A wire network of four cells at flux 1/2 per square

· 1 2 · 3 ·
1 1 4 4 3 3
1 1 · · · ·
1 · · · · ·

Equal digits mark the unit squares of one cell, and thin wires follow the cells' outlines. With f = 1/2 flux quanta per square, bound the lowest eigenvalue λ of (−i d/ds − a)², where a is the vector potential along a wire and junctions are Kirchhoff. In a superconductor, λ sets the Little–Parks shift of Tc.

Bounds are rounded outwards (lower ones down, upper ones up). Percentages come from the printed bounds.

From the picture's lower left corner, the junctions are at A(2, 4), B(2, 3), C(3, 3), D(4, 3), E(2, 2), F(4, 2). A ring of length P whose flux is δ from an integer costs at least (2πδ/P)². Share out each wire's kinetic energy among rings:

cells enclosed | wires | P | flux | level | share | share×level ≥
3 | DF DF′ | 8 | 3/2 | π²/64 | 1/4 | 0.0385
1, 2 | AC AE BC BE | 14 | 7/2 | π²/196 | 3/4 | 0.0377
2, 4 | AB AC BE CD DF EF | 8 | 3/2 | π²/64 | 1/4 | 0.0385
1, 3, 4 | AB AE BC CD DF′ EF | 22 | 11/2 | π²/484 | 1/4 | 0.0050

No wire's shares may exceed 1 in all, and each wire collects share×level from every ring through it. The phase θ is for later.

wire | cells beside it | ℓ | θ = 2πf∫x dy | share used | cost per probability
AB | 1, 2 | 1 | −2π | 1/2 | 0.0385 + 0.0050 = 0.0435
AC | 2 | 2 | −3π | 1 | 0.0377 + 0.0385 = 0.0762
AE | 1 | 10 | 2π | 1 | 0.0377 + 0.0050 = 0.0427
BC | 2, 4 | 1 | 0 | 1 | 0.0377 + 0.0050 = 0.0427
BE | 1, 4 | 1 | −2π | 1 | 0.0377 + 0.0385 = 0.0762
CD | 4 | 1 | 0 | 1/2 | 0.0385 + 0.0050 = 0.0435
DF | 3, 4 | 1 | −4π | 1/2 | 0.0385 + 0.0385 = 0.0770
DF′ | 3 | 7 | −7π | 1/2 | 0.0385 + 0.0050 = 0.0435
EF | 4 | 2 | 0 | 1/2 | 0.0385 + 0.0050 = 0.0435

The cheapest wire bounds the whole, so λ ≥ 0.0427, set by AE and BC. From above, London's trial state has constant modulus. If its phase winds (3, 0, 2, 1) times around the cells, its loop currents 2πj obey Kirchhoff's equations, with lengths as resistances and winding − flux as the source:

12j₁ − j₂ − j₄ = 3 − 3
−j₁ + 4j₂ − j₄ = −1/2
8j₃ − j₄ = 2 − 3/2
−j₁ − j₂ − j₃ + 6j₄ = 1 − 1

Thus j ≈ (−0.01211, −0.13148, 0.06077, −0.01380), and Σj×(right side) ≈ 0.09613. Times 4π², over the total length 26, this gives λ ≤ 0.1460. The windings (3, 0, 1, 1) give the next-lowest value, 0.1556.

Solving on each wire gives an exact count. The levels below k² number Σ⌊kℓ/π⌋ plus the negative pivots of the Hermitian matrix with diagonal Σ cot kℓ and off-diagonals −Σexp(iθ)/sin kℓ.

Here every kℓ is below π, so only the pivots count.

k | pivots, A to F | count
0.234 | 5.21, 9.01, 8.74, 6.20, 1.39, 0.0016 | 0
0.2341 | 5.20, 9.01, 8.74, 6.19, 1.38, −0.021 | 1

The count gives 0.054756 ≤ λ ≤ 0.054803. The rings reach 78% of that upper bound, and London's exceeds it by 166%.

The three methods at this and other fields:

flux f | rings' bound, best shares | λ | London's bound | windings
1/12 | 0.0296 | 0.0510 to 0.0511 | 0.0520 | (1, 0, 0, 0)
1/6 | 0.0259 | 0.0434 to 0.0435 | 0.0860 | (1, 0, 1, 0)
1/4 | 0.0416 | 0.0693 to 0.0694 | 0.123 | (1, 0, 1, 1)
1/3 | 0.0111 | 0.0386 to 0.0387 | 0.0592 | (2, 0, 1, 1)
5/12 | 0.0307 | 0.0633 to 0.0634 | 0.0996 | (3, 0, 1, 1)
1/2 | 0.0432 | 0.054756 to 0.054803 | 0.146 | (3, 0, 2, 1)